Temple's bound for H₉⁸⁺ as a centred cube

Nucleus 1 (charge 1) is at the origin; nuclei 2–9 (charge 1) are 2.5 from the origin along (±1,±1,±1). They are held fixed. An electron in ℝ³, at distances r₁, …, r₉ from them, has H = −½Δ − 1/r₁ − … − 1/r₉ in atomic units. We enclose its ground energy E from a trial function's mean ⟨H⟩ and variance σ².

Bounds are rounded outwards (lower ones down, upper ones up), and gaps come from the printed numbers. Each basis's ⟨H⟩ and Eckart's numerator are rounded up, and ρ and Eckart's denominator down.

The point group Oh makes the sites within {2–9} equivalent. The distances, which the sums use unrounded, are
site | to 1 | to 2–9 | others' charge/distance, summed | ⟨H⟩ in its 1s orbital
1 | – | 2.5 (×8) | 3.20 | −3.62
2 | 2.5 | 2.89 (×3), 4.08 (×3), 5 | 2.37 | −2.85

The ground state has no node, so the group leaves it unchanged, and all trial functions below are invariant too. If ρ is at most the next level of that symmetry, then ⟨(H−E)(H−ρ)⟩ ≥ 0, so E ≥ ⟨H⟩ − σ²/(ρ − ⟨H⟩) once ⟨H⟩ < ρ. Birman–Schwinger with N Sturmian shells on each of the 9 sites and a bounded tail certifies these floors under the first three such levels:
N | lowest | second | third | time
2 | −6.74 | −6.72 | −5.14 | 10 ms
4 | −3.88 | −3.44 | −2.79 | 10 ms
6 | −3.71 | −2.86 | −1.90 | 10 ms
8 | −3.70 | −2.79 | −1.80 | 20 ms
12 | −3.69 | −2.77 | −1.78 | 60 ms
20 | −3.684 | −2.758 | −1.772 | 0.7 s
So take ρ = −2.76.

As a first trial function u, add up
3e^(−0.12r₁²) + 10e^(−0.6r₁²) + 6e^(−4r₁²);
e^(−0.6rᵢ²) + e^(−4rᵢ²) for i = 2–9.
With T = −½Δ and V = T − H, normalized u has ⟨T⟩ = 0.444, ⟨V⟩ = 4.059, ‖Tu‖² = 0.840, 2⟨Tu,Vu⟩ = 5.083 and ⟨V²⟩ = 17.636. So ⟨H⟩ is in [−3.615, −3.614] and σ² = ‖Hu‖² − ⟨H⟩² ≈ 0.840 − 5.083 + 17.636 − 13.065, from unrounded integrals, is at most 0.328, which gives E ≥ −3.615 − 0.328/0.854 ≥ −4.00.

Now give each site Gaussians with exponents 0.03×2.5ʲ, j = 0–31 for s, 1–10 for p, 1–6 for d and 2–4 for f, and keep their combinations of that symmetry; the interval integrals take 9.2 s. Temple uses the Ritz vector, and Lehmann's bound is Temple's maximized over the basis, which grows in j or in angular momentum, whichever gives the smaller σ². The split is the percentage of σ² within 0.1 of a site, from 0.1 to 1, and beyond 1 (uncertified).
basis | size | ⟨H⟩ | σ² ≤ | split | Temple | Lehmann | its gap/(−E)
s, j≤3 | 8 | −3.635 | 0.398 | 37/55/8 | −4.09 | −4.00 | 9.9%
s, j≤6 | 14 | −3.679 | 0.238 | 82/16/2 | −3.94 | −3.87 | 5.2%
s, j≤10 | 22 | −3.6810 | 0.0564 | 79/15/6 | −3.743 | −3.731 | 1.4%
s, j≤15 | 32 | −3.6810 | 0.0171 | 32/49/19 | −3.700 | −3.696 | 0.41%
sp, j≤15 | 42 | −3.68266 | 0.00584 | 78/13/9 | −3.6890 | −3.6879 | 0.14%
sp, j≤20 | 52 | −3.68266 | 0.00198 | 35/38/27 | −3.6849 | −3.6842 | 0.042%
spd, j≤20 | 58 | −3.682783 | 0.000598 | 78/10/12 | −3.68344 | −3.68336 | 0.016%
spd, j≤25 | 68 | −3.682783 | 0.000187 | 31/31/38 | −3.68299 | −3.68295 | 0.0045%
spdf, j≤25 | 74 | −3.6827924 | 7.76×10⁻⁵ | 63/16/21 | −3.682877 | −3.682866 | 0.0020%
spdf, j≤31 | 86 | −3.6827924 | 3.42×10⁻⁵ | 14/37/49 | −3.682830 | −3.682820 | 0.00075%
In the last row Temple's bound is 3.42×10⁻⁵/0.923 ≈ 3.7×10⁻⁵ under ⟨H⟩, and beats the Sturmian floor −3.684.

Raising the top exponent from 7.3 to 286 divides σ² by 4.2 and lifts Temple's bound by 0.20, while the unrounded ⟨H⟩ moves by 0.001. A missing cusp costs variance in proportion to (charge × ψ)² at the site. The best ψ has |ψ| = 0.60 at {1} and |ψ| = 0.088 at {2–9}, which, counting every site, predicts shares of 85% and 15%; within 0.1 of the sites, the row s, j≤6 has 86% and 14%.

Leaving out some of the 86 functions moves the two unrounded bounds as follows:
left out | ⟨H⟩ rises by | Lehmann falls by
j>10 | 5.7×10⁻⁶ | 0.037
exponents up to 0.075 | 3.2×10⁻⁷ | 3.6×10⁻⁶
p | 0.0012 | 0.0043
d | 0.00011 | 0.00080
f | 8.5×10⁻⁶ | 7.7×10⁻⁵
those on {1} | 0.033 | 0.012
those on {2–9} | 0.017 | 0.011

The second level's floor from N = 2, −6.72, is under E itself and can't serve as ρ. With ρ = −3.44 from N = 4, Temple's last gap would be 0.00014 in place of 3.7×10⁻⁵. Ignoring symmetry, ρ couldn't exceed the first excited level, about −3.051 (uncertified), which would widen the gap at least 1.4-fold. Lehmann's method with two levels under ρ = −1.78 gives E ≥ −3.682806. Its floor for the second level of this symmetry, with the second Ritz value, puts that level in [−2.755492, −2.755435], which is [0.927300, 0.927371] above E. By Eckart's inequality, at most (⟨H⟩ − E)/(ρ − E) ≤ 1.4×10⁻⁵/0.922 ≤ 1.6×10⁻⁵ of the last Ritz vector's squared norm lies outside the true state. Altogether −3.682806 ≤ E ≤ −3.6827924.